Raising a lower bound with batches of operators: two Si–C σ bonds and one Si–H σ bond of dimethylsilane with its Si–C3 bond stretched to 2.50 Å

Dimethylsilane (C₂H₈Si, SMILES C[SiH2]C, with its heavy atoms numbered from the left), with its Si–C3 bond stretched from 1.90 to 2.50 Å. Bond lengths in Å: C1–Si 1.90; Si–H8 1.47. We keep 6 electrons in 6 atom-centred combinations of RHF/cc-pVDZ orbitals, and freeze the other 28. They are 1 = sp(C1→Si), 2 = sp(Si→C1), 3 = sp(Si→H8), 4 = s(H8), 5 = sp(Si→C3), 6 = sp(C3→Si).

Let a_p and b_p remove an up and a down electron from orbital p, and E_pq = a_p†a_q + b_p†b_q. Then H = Σ h_pq E_pq + ½ Σ (pq|rs) (E_pq E_rs − δ_qr E_ps) is defined by these rounded integrals, with h_pq = h_qp and (pq|rs) = (qp|rs) = (rs|pq). Any others are set to zero. That can drop small repulsion integrals, apart from their mean field, which we add to h. With that and the rounding, this H is only a model of the active space. Energies are in millihartree.
h11 = −1869, h22 = −1856, h33 = −1858, h44 = −1830, h55 = −1835, h66 = −1568, h12 = −346, h13 = −22, h14 = −4, h15 = −9, h16 = 1, h23 = −126, h24 = −21, h25 = −93, h26 = −6, h34 = −317, h35 = −103, h36 = −1, h45 = 1, h46 = −4, h56 = −157
(11|11) = 740, (11|22) = 389, (11|33) = 277, (11|44) = 213, (11|55) = 266, (11|66) = 177, (22|22) = 467, (22|33) = 386, (22|44) = 286, (22|55) = 368, (22|66) = 224, (33|33) = 475, (33|44) = 398, (33|55) = 370, (33|66) = 223, (44|44) = 776, (44|55) = 273, (44|66) = 178, (55|55) = 449, (55|66) = 313, (66|66) = 650
(12|12) = 18, (13|13) = 3, (15|15) = 3, (23|23) = 45, (24|24) = 5, (25|25) = 38, (34|34) = 15, (35|35) = 40, (45|45) = 5, (56|56) = 11
(11|12) = 18, (11|13) = −18, (11|15) = −16, (11|23) = 26, (11|24) = 4, (11|25) = 17, (11|34) = −8, (11|35) = −15, (11|45) = 5, (11|56) = −6, (22|12) = 35, (22|13) = −3, (22|15) = −3, (22|23) = 28, (22|24) = 4, (22|25) = 21, (22|34) = −3, (22|35) = −6, (22|45) = 4, (22|56) = −3, (33|12) = 5, (33|13) = 3, (33|15) = 3, (33|23) = 25, (33|24) = −4, (33|25) = −9, (33|34) = 25, (33|35) = 21, (33|45) = −5, (33|56) = −4, (44|15) = 3, (44|23) = 22, (44|24) = −18, (44|25) = −15, (44|34) = 21, (44|35) = 15, (44|45) = −21, (44|56) = −5, (55|12) = 4, (55|13) = 3, (55|15) = 3, (55|23) = −6, (55|24) = 5, (55|25) = 24, (55|34) = −4, (55|35) = 27, (55|36) = −3, (55|45) = 5, (55|56) = 17, (66|23) = −10, (66|24) = 3, (66|25) = 16, (66|26) = −6, (66|34) = −5, (66|35) = 18, (66|36) = −8, (66|45) = 4
(12|23) = 7, (12|25) = 4, (12|35) = −6, (13|23) = −5, (13|25) = −4, (15|23) = −5, (15|25) = −3, (23|24) = −4, (23|34) = 5, (23|35) = −6, (23|45) = −5, (23|56) = −5, (24|25) = 3, (24|35) = −4, (25|26) = −3, (25|34) = −6, (25|36) = −3, (25|45) = 4, (25|56) = 3, (26|35) = −3, (34|35) = 3, (34|45) = −3, (35|36) = −4, (35|45) = −4, (35|56) = 4

E₀ is the lowest energy of this finite-basis H for 6 electrons with total spin 0. ⟨H⟩ is linear in the moments γ_pq = ⟨E_pq⟩ and Γ(pq|rs) = ⟨E_pq E_rs⟩ − δ_qr γ_ps, the spin-free one- and two-electron reduced density matrices (RDMs). As H is real, we can take the state to be real, with γ_pq = γ_qp and Γ(pq|rs) = Γ(rs|pq) = Γ(qp|sr). Minimizing ⟨H⟩ over all values of the moments that meet a chosen set of necessary conditions is a semidefinite program, and gives a lower bound (the variational 2-RDM method, or bootstrap).

Our operators are the excitations E_pq, the triplet excitations M_pq = √6 b_p†a_q, the singlet pairs S_pq = b_q a_p + b_p a_q, the triplet pairs T_pq = √6 a_q a_p, the hole pairs S† and T†, and c_p = √2 a_p and c†. The square roots only clear fractions. Averaging a state over all directions of its spin leaves γ and Γ unchanged, so we always do so, for trial states too. Then γ and Γ determine the averages of our operators' products.

The N-representability conditions that we impose are:
- Sum rules, two for the number of electrons and one for the total spin: Σ γ_pp = 6, Σ_r Γ(pq|rr) = 5γ_pq and Σ_r Γ(pr|rq) = −γ_pq.
- Box bounds: 0 ≤ γ_pp ≤ 2, 0 ≤ Γ(pp|qq) ≤ 4, and any other γ is within ±1 and Γ within ±2.
- ⟨A†A⟩ ≥ 0 for each single operator A above.
- The square O†O has ⟨O†O⟩ ≥ 0 for every real combination O of the operators in a chosen basis, so that their moment matrix ⟨A†B⟩ is positive semidefinite. It has a block for each type of operator, and the constant 1 counts as type E. Complete blocks give the P (S, T), Q (S†, T†) and G (E, M) conditions.

This H is small enough to diagonalize, so we do that first. To make a trial state, we take the main kets of the exact lowest state, and optimize and round their amplitudes. This trial state, which we don't normalize, gives an upper bound. In its kets, pq creates the singlet pair a_p†b_q† + a_q†b_p†, and pp creates a_p†b_p†.
ψ = 50|11 34 56⟩ + 48|11 44 56⟩ + 44|12 34 56⟩ + 43|12 44 56⟩ + 42|11 34 66⟩ + 40|11 44 66⟩ + 39|12 34 66⟩ + 37|12 44 66⟩ + 36|11 33 56⟩ + 32|11 33 66⟩ + 31|12 33 56⟩ + 29|11 34 55⟩ + 29|11 44 55⟩ + 28|12 33 66⟩ + 27|22 34 56⟩ + 27|22 44 56⟩ + 25|12 44 55⟩ + 25|22 34 66⟩ + 24|12 34 55⟩ + 24|22 44 66⟩ + 20|11 33 55⟩ + 19|22 33 56⟩ + 18|22 33 66⟩ + 17|12 33 55⟩ + 15|22 44 55⟩ + 14|22 34 55⟩ + 10|22 33 55⟩ − 6|11 33 46⟩ − 6|16 44 55⟩ + 5|11 26 44⟩ + 5|11 36 44⟩ − 5|11 46 55⟩ − 5|12 33 46⟩ − 5|16 22 44⟩ − 5|16 34 55⟩ + 4|11 26 34⟩ + 4|11 45 66⟩ + 4|12 36 44⟩ − 4|12 46 55⟩ + 4|13 44 56⟩ + 4|13 44 66⟩ − 4|14 33 56⟩ − 4|14 33 66⟩ + 4|15 34 66⟩ + 4|15 44 66⟩ − 4|16 22 34⟩ − 4|16 33 55⟩ + 3|11 24 56⟩ + 3|11 24 66⟩ + 3|11 26 33⟩ − 3|11 33 45⟩ − 3|11 36 55⟩ + 3|12 45 66⟩ − 3|14 22 56⟩ − 3|14 22 66⟩ + 3|15 33 66⟩ − 3|16 22 33⟩ − 3|22 33 46⟩ − 3|26 34 55⟩ − 3|26 44 55⟩ + 2|11 23 56⟩ + 2|11 23 66⟩ + 2|11 24 55⟩ + 2|11 25 34⟩ + 2|11 25 44⟩ + 2|11 35 44⟩ + 2|11 35 66⟩ − 2|12 33 45⟩ + 2|12 35 44⟩ − 2|12 36 55⟩ − 2|13 22 56⟩ − 2|13 22 66⟩ + 2|13 44 55⟩ − 2|14 22 55⟩ − 2|14 33 55⟩ − 2|15 22 34⟩ − 2|15 22 44⟩ + 2|22 36 44⟩ + 2|22 45 66⟩ − 2|22 46 55⟩ + 2|23 44 56⟩ + 2|23 44 66⟩ − 2|24 33 56⟩ − 2|24 33 66⟩ + 2|25 33 66⟩ + 2|25 34 66⟩ + 2|25 44 66⟩ − 2|26 33 55⟩ + |12 35 66⟩ + |15 24 36⟩
Its energy is U ≈ −7815.209, and its correlation energy, counted from the determinant of its most occupied natural orbitals, is 39. The orbitals hold 1.24, 0.76, 0.88, 1.13, 0.86 and 1.14 electrons, each rounded separately. By the gap we mean U minus the lower bound, and by a gain or loss a rise or fall of the lower bound. We also solve with complete blocks beforehand, and use that bound and E₀ to judge our progress and decide when to stop.

We start with these operators in the basis:
Complete blocks: E, M
The bound is then −7829.00.

For a large molecule, one solve for each operator is too slow, so here we add batches of up to 7. A candidate is an operator or small group that would give its block a negative eigenvalue at the minimizer, and its square is that of the lowest eigenvector. In each round we shortlist up to 80 candidates, by cheap estimates that use ψ. Choices are made before rounding, and ties or very near ties are broken arbitrarily. Gains, losses and computed bounds follow from the rounded gaps, so a very small gain or loss shows as zero. Moments, matrix entries, weights and other diagnostics are each rounded from unrounded values, so they can disagree in the last digits, or show as zero when small. Numbers are computed in floating point unless they are called proved. Proved bounds are rounded outwards, and the windows between them come from the printed numbers, as do percentages. By the minimizer we mean the optimal moments, taken near their analytic centre if they aren't unique.

If a square averages to −v at the minimizer, forcing it up to zero should raise the bound by about kv²/2, where k is its stiffness. A new operator often gains more than that, since it allows other squares too. One extra solve gives the stiffness of every square: 1/k = gᵀ(∇²Φ)⁻¹g, where g is the gradient of that average with respect to the independent moments, and Φ = −μ Σ log det is the interior-point solver's barrier, summed over the blocks and scalar inequalities, at the central path's point with μ = gap/200.

Candidates can overlap, if they push the minimizer the same way. With C_ij = g_iᵀ(∇²Φ)⁻¹g_j, the overlap of two is C_ij/√(C_ii C_jj), and a batch's joint estimate is the maximum of w·v − wᵀCw/2 over weights w ≥ 0. We fill batches in several ways: by violation per operator, by estimate per operator, by whatever adds most to the joint estimate per operator, and by estimate within each of the two most promising blocks, if that gives a full batch that is new. To offset the factors √6, we divide the violations in blocks M, T and T† by 3 before comparing them. We then solve again for each batch and keep the best. The gains of single candidates and pairs are shown only for comparison, and the pairs are mostly those with the lowest and highest overlaps.

The dual solution is a certificate: it writes ⟨H⟩ as the bound plus nonnegative terms, such as weighted squares. A term's slack is its value in ψ, so the slacks add up to the gap and show where the bound, or ψ, falls short. In a tight certificate, an operator's square can therefore have a large weight only if the operator nearly annihilates ψ. A certificate's split into squares isn't unique, so squares that we quote in different places can come from different splits.

Round 1. The gap is 13.79.
Slack in each block or other part of the certificate, leaving out any that rounds to zero: E 7.4, M 6.4.
The candidates in any of the batches:
add | lowest eigenvector of the enlarged matrix | eigenvalue −v | eigenvector's square in ψ | k | kv²/2 | gain
S22, S33, S34, S55 | 0.7 S33 − 0.4 S34 + 0.4 S22 + 0.4 S55 | −0.12 | 0.14 | 280 | 2.0 | 2.28
S11†, S34†, S44† | 0.8 S44† + 0.5 S34† + 0.3 S11† | −0.041 | 0.047 | 1000 | 0.84 | 1.01
T24, T34, T45 | T34 + 0.09 T45 − 0.09 T24 | −0.0030 | 0.0015 | 6000 | 0.03 | 0.04
Some pairs of them:
one | other | overlap | gain from both
S22, S33, S34, S55 | S11†, S34†, S44† | 0.54 | 2.56
S22, S33, S34, S55 | T24, T34, T45 | −0.07 | 2.29
S11†, S34†, S44† | T24, T34, T45 | −0.13 | 1.26
The batches:
filled by | candidates | sum of estimates | joint estimate | gain
most violated | S22, S33, S34, S55; S11†, S34†, S44† | 2.84 | 2.0 | 2.56
highest estimates | S22, S33, S34, S55; S11†, S34†, S44† | 2.84 | 2.0 | 2.56
best joint estimate | S22, S33, S34, S55; T24, T34, T45 | 2.03 | 2.0 | 2.29
We keep S22, S33, S34, S55, S11†, S34† and S44†. The operator S34 − 1.1 S33 takes an electron from the antibonding combination of s(H8) and sp(Si→H8), φ4 − 1.1φ3 (where φ_p is orbital p), which holds only 0.03 electrons. So its square averages to only 0.067 in ψ, against 1.1 for S34 alone. The new certificate has S34 in the square of S33 − 0.68 S34 + 0.16 S22 + 0.16 S55, with weight 31.

Round 2. The gap is 11.23.
The off-diagonal moments that lower the minimizer's energy most, relative to ψ, are γ35 = 0.102 (0.085 in ψ; coefficient −206 in ⟨H⟩, counting every term with this moment), Γ(25|25) = −0.07 (0.00 in ψ; coefficient 38 in ⟨H⟩) and γ23 = 0.080 (0.071 in ψ; coefficient −252 in ⟨H⟩).
The candidates in any of the batches:
add | eigenvector | −v | in ψ | k | kv²/2 | gain
S12 | 0.7 S22 + 0.4 S33 − 0.4 S12 + 0.2 S55 + … | −0.048 | 0.050 | 860 | 1.0 | 1.24
S12, S56 | 0.6 S55 + 0.6 S22 + 0.4 S33 − 0.3 S12 + … | −0.083 | 0.046 | 590 | 2.0 | 2.11
S23 | 0.8 S33 − 0.5 S34 − 0.1 S23 + 0.1 S22 + … | −0.0071 | 0.025 | 10000 | 0.25 | 0.29
S24 | 0.8 S33 − 0.5 S34 + 0.1 S22 − 0.1 S24 + … | −0.0057 | 0.022 | 16000 | 0.26 | 0.27
S35 | 0.8 S33 − 0.5 S34 − 0.2 S35 + 0.2 S55 + … | −0.010 | 0.022 | 8600 | 0.43 | 0.45
S44 | 0.7 S34 − 0.5 S44 − 0.4 S33 − 0.2 S55 + … | −0.016 | 0.021 | 3900 | 0.50 | 1.06
S45 | 0.8 S33 − 0.5 S34 + 0.1 S55 − 0.1 S45 + … | −0.0082 | 0.020 | 13000 | 0.44 | 0.41
S56 | 0.7 S55 + 0.5 S33 − 0.4 S56 − 0.2 S34 + … | −0.052 | 0.058 | 760 | 1.0 | 0.99
S66 | 0.7 S33 + 0.5 S55 − 0.4 S34 − 0.3 S66 + … | −0.016 | 0.033 | 380 | 0.05 | 0.05
S12†, S55†, S56† | 0.5 S55† + 0.5 S11† + 0.5 S44† + 0.3 S56† + … | −0.075 | 0.033 | 380 | 1.1 | 1.28
S26† | 0.8 S44† + 0.6 S34† + 0.1 S11† + 0.07 S26† | −0.0023 | 0.012 | 13000 | 0.03 | 0.07
S33† | 0.7 S34† + 0.5 S44† + 0.4 S33† + 0.2 S11† | −0.0081 | 0.014 | 5200 | 0.17 | 0.25
S35† | 0.8 S44† + 0.6 S34† + 0.1 S11† − 0.05 S35† | −0.0018 | 0.010 | 22000 | 0.04 | 0.07
S36† | 0.8 S44† + 0.6 S34† + 0.1 S11† + 0.07 S36† | −0.0027 | 0.011 | 18000 | 0.07 | 0.11
S55† | 0.8 S44† + 0.6 S34† + 0.2 S11† + 0.2 S55† | −0.029 | 0.044 | 1300 | 0.55 | 0.75
S55†, S56† | 0.6 S44† + 0.5 S55† + 0.4 S34† + 0.4 S56† + … | −0.062 | 0.040 | 420 | 0.81 | 0.90
S56† | 0.8 S44† + 0.6 S34† + 0.1 S11† − 0.09 S56† | −0.010 | 0.020 | 5500 | 0.28 | 0.38
S66† | 0.8 S44† + 0.5 S34† + 0.3 S66† + 0.2 S11† | −0.030 | 0.046 | 620 | 0.28 | 0.50
Some pairs of them:
one | other | overlap | gain from both
S35 | S45 | 0.88 | 0.45
S44 | S56 | 0.16 | 1.53
S26† | S66† | −0.06 | 0.67
S35† | S36† | 0.92 | 0.11
The batches:
filled by | candidates | sum of estimates | joint estimate | gain
most violated | S56; S12; S55†, S56†; S66†; S44; S66 | 3.64 | 1.8 | 2.89
highest estimates | S12, S56; S55†; S44; S45; S35; S56† | 4.20 | 2.5 | 2.87
best joint estimate | S12, S56; S44; S12†, S55†, S56†; S45 | 4.04 | 2.6 | 2.98
block S only | S12, S56; S44; S45; S35; S24; S23 | 3.88 | 2.5 | 2.71
block S† only | S55†; S56†; S66†; S33†; S36†; S35†; S26† | 1.42 | 0.59 | 2.03
We keep S12, S44, S45, S56, S12†, S55† and S56†. The operator S56 − 1.2 S55 takes an electron from the antibonding combination of sp(C3→Si) and sp(Si→C3), φ6 − 1.2φ5, which holds only 0.07 electrons. So its square averages to only 0.16 in ψ, against 1.3 for S56 alone. The new certificate has S56 in the square of S33 + 0.79 S55 + 0.77 S22 − 0.42 S56 + …, with weight 13.

Round 3. The gap is 8.25.
Terms with most slack, taking at most one from each block: the square of E11 + 0.87 E22 + 0.53 E33 − 2.98 + … with weight 77 has 0.9; the square of M55 + 0.91 M66 + 0.76 M33 − 0.66 M32 + … with weight 6.8 has 0.9; the square of S22 + 0.97 S33 − 0.69 S34 + 0.69 S55 + … with weight 14 has 0.8.
Off the diagonal, the energy is lowered most by γ23 = 0.080 (0.071 in ψ; coefficient −252 in ⟨H⟩), γ35 = 0.095 (0.085 in ψ; coefficient −206 in ⟨H⟩) and γ25 = 0.102 (0.092 in ψ; coefficient −186 in ⟨H⟩).
The candidates in any of the batches:
add | eigenvector | −v | in ψ | k | kv²/2 | gain
S11 | 0.7 S12 − 0.4 S22 − 0.4 S11 − 0.2 S33 + … | −0.0093 | 0.010 | 6600 | 0.29 | 0.43
S13 | 0.7 S22 + 0.4 S33 − 0.4 S12 − 0.1 S13 + … | −0.0065 | 0.0094 | 4200 | 0.09 | 0.15
S15 | 0.6 S22 + 0.5 S55 + 0.3 S34 − 0.2 S15 + … | −0.012 | 0.0087 | 4900 | 0.35 | 0.41
S16 | 0.6 S22 + 0.5 S55 − 0.4 S12 − 0.1 S16 + … | −0.0087 | 0.012 | 5700 | 0.22 | 0.28
S23 | 0.7 S22 + 0.5 S33 − 0.4 S12 − 0.2 S23 + … | −0.0070 | 0.011 | 6800 | 0.17 | 0.24
S25 | 0.6 S22 + 0.5 S55 − 0.3 S12 − 0.2 S25 + … | −0.011 | 0.010 | 5300 | 0.32 | 0.39
S26 | 0.6 S22 + 0.5 S55 − 0.4 S12 − 0.1 S26 + … | −0.0089 | 0.011 | 5700 | 0.23 | 0.29
S66 | 0.5 S22 + 0.5 S66 − 0.5 S56 − 0.3 S12 + … | −0.022 | 0.011 | 300 | 0.07 | 0.09
S13† | 0.6 S11† + 0.4 S44† + 0.4 S55† + 0.1 S13† + … | −0.0036 | 0.0084 | 8600 | 0.06 | 0.09
S15† | 0.8 S44† + 0.5 S34† − 0.2 S56† + 0.1 S15† + … | −0.0065 | 0.010 | 3300 | 0.07 | 0.14
S24† | 0.6 S44† + 0.5 S11† + 0.4 S34† + 0.09 S24† + … | −0.0031 | 0.0079 | 10000 | 0.05 | 0.09
S26† | 0.8 S44† + 0.5 S34† + 0.2 S11† + 0.1 S26† + … | −0.0046 | 0.0091 | 4900 | 0.05 | 0.12
S33† | 0.7 S11† + 0.4 S34† + 0.4 S33† + 0.4 S12† + … | −0.0085 | 0.0088 | 1600 | 0.06 | 0.15
S36† | 0.8 S11† + 0.5 S12† + 0.1 S44† + 0.1 S36† + … | −0.0068 | 0.011 | 2500 | 0.06 | 0.12
S45† | 0.8 S11† + 0.5 S12† − 0.2 S56† + 0.2 S45† + … | −0.010 | 0.013 | 1800 | 0.09 | 0.15
S66† | 0.6 S66† + 0.5 S11† + 0.4 S56† + 0.3 S44† + … | −0.011 | 0.0051 | 350 | 0.02 | 0.04
Some pairs of them:
one | other | overlap | gain from both
S13 | S15 | −0.40 | 0.67
S16 | S26 | 0.94 | 0.29
S25 | S15† | 0.03 | 0.55
S13† | S24† | 0.94 | 0.14
The batches:
filled by | candidates | sum of estimates | joint estimate | gain
most violated | S66; S15; S66†; S25; S45†; S11; S26 | 1.37 | 0.69 | 1.01
highest estimates | S15; S25; S11; S26; S16; S23; S45† | 1.67 | 0.83 | 1.04
best joint estimate | S15; S23; S45†; S24†; S66; S15†; S11 | 1.09 | 1.1 | 1.50
block S only | S15; S25; S11; S26; S16; S23; S13 | 1.67 | 0.73 | 1.07
block S† only | S45†; S15†; S33†; S36†; S13†; S26†; S24† | 0.44 | 0.34 | 0.80
We keep S11, S15, S23, S66, S15†, S24† and S45†. The operator S11 − 1.3 S12 takes an electron from the antibonding combination of sp(C1→Si) and sp(Si→C1), φ1 − 1.3φ2, which holds only 0.02 electrons. So its square averages to only 0.041 in ψ, against 1.4 for S11 alone. The new certificate has S11 in the square of S12 − 0.63 S11 − 0.49 S22 − 0.08 S45 + …, with weight 58.

Round 4. The gap is 6.75.
Slack by part: E 3.1, M 2.1, S 0.8, S† 0.8.
The candidates in any of the batches:
add | eigenvector | −v | in ψ | k | kv²/2 | gain
S13 | 0.6 S56 − 0.5 S66 + 0.4 S23 − 0.4 S13 + … | −0.013 | 0.0070 | 800 | 0.07 | 0.11
S14 | 0.6 S56 − 0.5 S66 + 0.4 S23 − 0.3 S14 + … | −0.0056 | 0.0084 | 2100 | 0.03 | 0.06
S16 | 0.6 S34 − 0.5 S44 − 0.4 S55 − 0.1 S16 + … | −0.0013 | 0.0040 | 9500 | 0.01 | 0.03
S24 | 0.5 S56 − 0.5 S66 − 0.4 S24 + 0.4 S23 + … | −0.015 | 0.0070 | 750 | 0.08 | 0.13
S25 | 0.5 S34 + 0.4 S56 − 0.4 S44 − 0.3 S25 + … | −0.0013 | 0.0040 | 5000 | <0.01 | 0.01
S35 | 0.6 S12 − 0.5 S22 − 0.4 S35 + 0.3 S45 + … | −0.0048 | 0.0066 | 2800 | 0.03 | 0.06
S46 | 0.6 S12 − 0.5 S22 − 0.4 S55 − 0.2 S46 + … | −0.0016 | 0.0058 | 5800 | 0.01 | 0.03
S14† | 0.6 S55† + 0.5 S14† + 0.5 S56† + 0.4 S24† + … | −0.0073 | 0.0064 | 840 | 0.02 | 0.05
S22† | 0.5 S22† + 0.4 S44† + 0.4 S12† + 0.4 S55† + … | −0.0061 | 0.0042 | 2400 | 0.04 | 0.08
S23† | 0.6 S55† + 0.5 S56† + 0.4 S24† + 0.3 S23† + … | −0.0037 | 0.0066 | 1800 | 0.01 | 0.03
S25† | 0.6 S44† − 0.4 S55† + 0.4 S34† − 0.3 S25† + … | −0.0015 | 0.0064 | 5500 | 0.01 | 0.03
S33† | 0.5 S33† + 0.4 S11† + 0.4 S34† + 0.4 S55† + … | −0.0077 | 0.0043 | 1800 | 0.05 | 0.13
S35† | 0.6 S55† + 0.5 S56† + 0.4 S11† + 0.2 S35† + … | −0.0013 | 0.0056 | 7500 | 0.01 | 0.03
S66† | 0.7 S66† + 0.4 S56† + 0.3 S11† + 0.3 S44† + … | −0.012 | 0.0059 | 490 | 0.04 | 0.20
T12, T34, T56 | 0.6 T12 − 0.6 T34 − 0.5 T56 | −0.0089 | 0.0047 | 2200 | 0.09 | 0.10
Some pairs of them:
one | other | overlap | gain from both
S13 | S24 | 0.82 | 0.15
S14 | S46 | −0.06 | 0.08
S25 | S25† | −0.37 | 0.05
S14† | S23† | 0.74 | 0.06
The batches:
filled by | candidates | sum of estimates | joint estimate | gain
most violated | S24; S13; S66†; S33†; S14†; S22†; S14 | 0.33 | 0.27 | 0.63
highest estimates | S24; S13; S33†; S22†; S66†; S14; S35 | 0.34 | 0.24 | 0.60
best joint estimate | S24; S33†; S22†; T12, T34, T56; S66† | 0.30 | 0.40 | 0.62
block S† only | S33†; S22†; S66†; S14†; S23†; S35†; S25† | 0.18 | 0.22 | 0.78
block S only | S24; S13; S14; S35; S16; S46; S25 | 0.23 | 0.13 | 0.32
We keep S14†, S22†, S23†, S25†, S33†, S35† and S66†. The operator S22† + 1.3 S12† puts an electron into the bonding combination of sp(Si→C1) and sp(C1→Si), φ2 + 1.3φ1, which already holds 1.98 electrons. So its square averages to only 0.058 in ψ, against 1.4 for S22† alone. The new certificate has S22† in the square of S12† + 0.71 S22† + 0.38 S11† + 0.25 S33† + …, with weight 48, and its cross terms with S22† supply −134 of the coefficient −692 of γ12 in ⟨H⟩.

With 28 operators added, the bound is −7821.18 and the gap is 5.97. We stop here, because little is left to gain in this way.

To judge what completing one block would gain, we can add up kv²/2 over the negative eigenvectors that it would have at the last minimizer:
block | lowest eigenvalue | Σ kv²/2 | gain
S | −0.012 | 0.16 | 0.30
S† | −0.0060 | 0.10 | 0.19
T | −0.013 | 0.18 | 0.19
T† | −0.012 | 0.15 | 0.15
Completing every block, which gives all of P, Q and G, would leave a gap of 5.29. Adding the T1 and T2 conditions as well, ⟨O†O + OO†⟩ ≥ 0 for every cubic O, would leave 1.949.

The sum-of-squares certificate for the conditions that we chose, rounded to rational numbers and verified in exact arithmetic, proves E₀ ≥ −7821.19. These are some of its main squares:
weight | operator | slack
404 | E33 + 0.8 E44 + 0.6 E22 − 3.35 + … | 0.3
280 | E11 + 0.66 E22 + 0.2 E55 − 1.98 + … | 0.3
126 | M33 + 0.52 M44 + 0.49 M66 + 0.48 M55 + … | 0.3
63 | S34† + 0.66 S44† + 0.56 S33† + 0.16 S35† + … | 0.4
60 | S12† + 0.64 S11† + 0.55 S22† + 0.22 S25† + … | 0.3
58 | M55 + 0.74 M66 + 0.5 M44 + 0.42 M11 + … | 0.3
The sum E33 + E44 counts the electrons in sp(Si→H8) and s(H8) together, and that number fluctuates much less than its parts: its variance is 0.013 in ψ, against 0.41 for E33 alone.

With the trial state, we have proved −7821.19 ≤ E₀ ≤ −7815.20, a window of 5.99, or 15% of ψ's correlation energy. Our earlier diagonalization gave E₀ ≈ −7817.14, so the lower bound is off by 4.05 and the upper by 1.94.